Jaynes–Cummings–Hubbard model on the zigzag chain at filling 1

Each site of the infinite zigzag chain (short bonds join i to i + 1, and long bonds i to i + 2) holds any number of photons a, and one two-level atom with lowering operator σ, so that n = a†a + σ†σ counts excitations. A site has 2 short bonds and 2 long bonds.
H = −Σ_short K_ij − ¼ Σ_long K_ij + Σ u_i, with K_ij = a_i†a_j + h.c. and u = −6(a†σ + σ†a).
Bound e, the lowest energy per site at mean density ⟨n⟩ = 1.

Bounds and percentage ranges are rounded outwards (lower ends down, upper ends up). Gaps and other percentages come from the printed numbers.

Anderson's bound writes H as a sum of overlapping cluster Hamiltonians h, each at least its lowest level. A chemical potential handles the density: replacing u by v = u + 5.4n shifts e by 5.4. Each h conserves N = Σ n, so small N can be diagonalized (levels at or near the minimum are rounded down, to certified floors). For the tail of large N, h is bounded by a sum of one-site floors, since ±K_ij ≤ n_i + n_j, and a tangent to the lower polariton, −6√n, gives u ≥ −9/2 − 2n.
A short bond has h = −K₁₂ + 0.4(v₁ + v₂). On |σ, σ⟩, |a, σ⟩, |a, a⟩, |aσ, 0⟩, |a², 0⟩ (symmetrized) it is [4.32, −2.4√2, 0, 0, 0; −2.4√2, 4.32, −2.4√2, −1, 0; 0, −2.4√2, 4.32, 0, −2; 0, −1, 0, 4.32, −2.4√2; 0, 0, −2, −2.4√2, 4.32]. For N = 0…6 the lowest levels are 0, −0.792, −1.2314, −1.206, −0.985, −0.646, −0.224. For whole n the floor is 0.36n − 1.8 ≥ 0.36n − 1.8 on each end, so h ≥ 0.36N − 3.6, which is at least −1.08 from N = 7 on.
A long bond has 1/4 times the h of a short bond.
So e ≥ −5.4 − 1.2314 − 0.3079 ≥ −6.940.

For the star of bonds around a site, let h be 0.51u + 2.95n at the centre, plus the mean of 0.35u + 2.16n − K over its 2 short neighbours, plus the mean of 0.14u + 0.86n − 0.25K over its 2 long neighbours. For N = 0…7 the lowest levels are 0, −0.456, −0.669, −0.771, −0.8116, −0.807, −0.736, −0.615, and none is below −0.462 from there to N = 23. For whole n the floor is 0.68n − 2.295 ≥ 0.16n − 2.295 on the centre, 0.23n − 0.7875 ≥ 0.16n − 0.7875 on each of 2 tips and 0.165n − 0.315 ≥ 0.16n − 0.315 on each of 2 tips, so h ≥ 0.16N − 4.5, which is at least −0.66 from N = 24 on. The stars add up to H with u replaced by u + 5.97n, so e ≥ −5.97 − 0.8116 ≥ −6.782.

Trial states bound e from above. The best Gutzwiller product of one-site states that was found has probabilities P(0), P(1), … ≈ 0.226, 0.575, 0.173, 0.024, 0.002, <0.001, … with |⟨a⟩| = 0.78 and |⟨σ⟩| = 0.43. From its unrounded amplitudes, on-site energy −5.1307 and hopping −1.5209 give e ≤ −6.651. Products of clusters of 2 sites, holding 1/2 of the short bonds, give −6.665. Matrix-product states of bond dimension 2, 4, 8 and 12 give −6.700, −6.711, −6.712 and −6.712.

In the table, a cluster's bonds first have equal weights within a class, each with its share of its ends. Then each u, n and bond gets its own weight. The chemical potential is optimized for every entry. Sectors up to the listed N are certified one by one, on symmetric states, which hold the lowest level by Perron–Frobenius. A star's rim is the bonds among its tips. An asterisk means that the tail's floor is reached, so a higher N could do better. Gaps from the reweighted bounds to −6.712 are relative to T = 1.49, the size of the hopping energy in the matrix-product state.
clusters | sites | N ≤ | states in the largest sector | e ≥ (equal) | e ≥ (reweighted) | gap | seconds
bonds | 2, 2 | 18 | 37 | −6.940 | −6.940 | 15% | 0.1
pairs of adjacent bonds of one class | 3, 3 | 11 | 254 | −6.838 | −6.834 | 8.2% | 0.7
triangles | 3 | 11 | 254 | −6.832 | −6.831 | 8.0% | 0.3
two triangles on one bond | 4 | 18 | 7842 | −6.787 | −6.783 | 4.8% | 2
stars | 5 | 22 | 86164 | −8.419* | −6.777* | 4.4% | 50
stars with their rims | 5 | 22 | 158028 | −6.765 | −6.760* | 3.2% | 79

For the stars with their rims, leaving the weights of n, of u or of the bonds unoptimized gives −6.765, −6.765 or −6.764. With all weights free, also making equivalent sites agree on every P(n) up to n = 4 gives −6.758. Thus −6.758 ≤ e ≤ −6.712, and the Gutzwiller bound is too high by 4.0% to 7.2% of T.

With the hopping scaled by s, using reweighted triangles:
s | e ≥ | Gutzwiller e ≤
1/4 | −6.048 | −6.000
1/2 | −6.212 | −6.044
3/4 | −6.485 | −6.299
5/4 | −7.222 | −7.051
3/2 | −7.642 | −7.480
2 | −8.541 | −8.398
As e is concave in s, the true hopping energy at s = 1 is at least (−8.541 + 6.712)/1 = −1.829 and at most (−6.712 + 6.212)/0.5 = −1.